How much frustration a ferromagnet on the simplex-decorated square lattice survives, J = (−0.5, J₂, −1)

Spins 1/2 sit on the infinite square lattice with every site replaced by a fully connected group of sites, one for each of its bonds. Its 2D cell has four sites (A1 to A4), and A2(0,−1) is A2 shifted by (0,−1) cells. Each cell's eight bonds form three symmetry classes:
class 1, J₁ = −0.5: A1–A3, A1–A4, A2–A3, A2–A4 (making squares)
class 2, J₂ > 0: A1–A2, A3–A4 (making dimers)
class 3, J₃ = −1: A1–A2(0,−1), A3–A4(1,0) (making dimers)
H = Σ J Sᵢ·Sⱼ counts each bond once, with ħ = 1. Bound J₂*, the largest J₂ at which the fully polarized state is a ground state.

Bounds are rounded outwards (lower ones down, upper ones up). Gaps and percentages come from the printed bounds.

Let p₁, p₂, p₃ average the singlet projector Π = 1/4 − S·S by class. A cell's energy exceeds the polarized state's by 2p₁ − 2J₂p₂ + 2p₃. Three spins obey aΠ₁₂ + bΠ₂₃ ≥ Π₁₃/(1/a + 1/b) for a, b > 0, like conductances in series. The path A1–A4–A2 spans a class-2 bond. Sharing each ferromagnetic coupling among that path's symmetry copies gives 1/2 to each of its two class-1 bonds. So J₂* ≥ 1/(2 × 2) = 1/4.

To test a magnon, tilt the spins by small angles proportional to u = −1, 1, 0, 0 on A1, A2, A3, A4, changing sign with each step along the second axis. A bond's Π is then proportional to (Δu)², and by class Σ(Δu)² is 4 × 1² = 4, 4 and 0. So J₂* ≤ (0.5 × 4)/4 = 1/2 = 0.5.

Each of these optimized states lies below the polarized one for J₂ over its entry, by interval arithmetic.
state | J₂* ≤
two magnons over 3000 nearby relative positions, with Bloch phases (180°, 180°) per cell | 0.412
three magnons over 9000 nearby relative positions, with Bloch phases (0°, 0°) per cell | 0.414
four magnons over 12000 nearby relative positions, with Bloch phases (0°, 0°) per cell | 0.402
one 16-site cluster, repeated by (2,0) (1,−2), with p₂ = 0.73 | 0.388
one 16-site cluster joined by four 4-site gates, repeated by (2,0) (0,2), with p₂ = 0.85 | 0.362

Spread the coefficients of 2p₁ − 2J₂p₂ + 2p₃ over a cluster to make an operator W, perhaps with added terms whose weights cancel over equivalent places. If W ≥ 0, then summing its symmetry copies shows that no state lies below the polarized one, so J₂* ≥ J₂. Here are six of 46 clusters tried with tuned weights, each the best trade-off of bound and simplicity in its size range, except IV, picked as a weaker contrast:
I, a class-1 bond with its four neighbours: A1, A3, A2, A4, A2(0,−1), A4(1,0)
II, a tetrahedron with its four neighbours: A1, A2, A3, A4, A1(0,1), A2(0,−1), A3(−1,0), A4(1,0)
III, A1 with its four neighbours and six further sites: A1, A2(0,−1), A2, A1(0,−1), A1(0,1), A3, A4, A3(0,−1), A4(0,−1), A3(−1,0), A4(1,0)
IV, a class-2 bond with its four neighbours and six further sites: A1, A2, A3, A4, A1(0,1), A2(0,−1), A1(0,−1), A2(0,1), A3(0,1), A3(0,−1), A4(0,1), A4(0,−1)
V, A1 with its four neighbours and eight further sites: A1, A2(0,−1), A2, A1(0,−1), A1(0,1), A3, A4, A3(0,−1), A4(0,−1), A3(−1,0), A4(1,0), A3(−1,−1), A4(1,−1)
VI, a class-3 bond with its six neighbours and six further sites: A1, A2(0,−1), A2, A1(0,−1), A1(0,1), A2(0,−2), A3, A4, A3(0,−1), A4(0,−1), A3(−1,0), A4(1,0), A3(−1,−1), A4(1,−1)
The table has the best J₂ at which a search by Newton's method certified each, to 0.001, with the number of free weights in brackets.
cluster | sites | equal weights | tuned weights | added pair terms | added four-site terms | gap relative to 0.362 | seconds
I | 6 | 0.303 | 0.304 (2) | 0.305 (3) | 0.309 (9) | 15% | 0.4
II | 8 | 0.309 | none free | none free | none free | 15% | 0.3
III | 11 | 0.287 | 0.321 (8) | 0.325 (18) | not run | 10% | 4
IV | 12 | 0.289 | 0.317 (5) | 0.317 (8) | not run | 12% | 8
V | 13 | 0.314 | 0.325 (9) | 0.329 (28) | not run | 9.1% | 23
VI | 14 | 0.322 | 0.329 (4) | 0.334 (12) | not run | 7.7% | 20

At J₂ = 0.32, number the sites of III from 1 to 11 and share out these weights evenly:
Π, class 1, total 2: 0.74 over 1–6, 1–7; 0.37 over 2–8, 2–9; 0.63 over 3–6, 3–7; 0.26 over 4–8, 4–9
Π, class 2, total −0.64: −0.29 over 1–3; −0.15 over 2–4; −0.15 over 6–7; −0.05 over 8–9
Π, class 3, total 2: 1.09 over 1–2; 0.39 over 3–5; 0.52 over 6–11, 7–10
Interval Cholesky factorization proves W ≥ 0.00037 outside the polarized multiplet, where it vanishes, so J₂* ≥ 0.32. The table's 0.321 comes from a separate certificate at that J₂, with the weights tuned to seven decimals.

The best lower bound is the table's entry for VI with added pair terms, whose certificate isn't printed. So 0.334 ≤ J₂* ≤ 0.362. Cluster VI closes 75% of the distance from 0.25 to 0.362. The softest single magnon found would put the threshold at 0.500, which the state of one 16-site cluster joined by four 4-site gates proves too high by at least 0.138.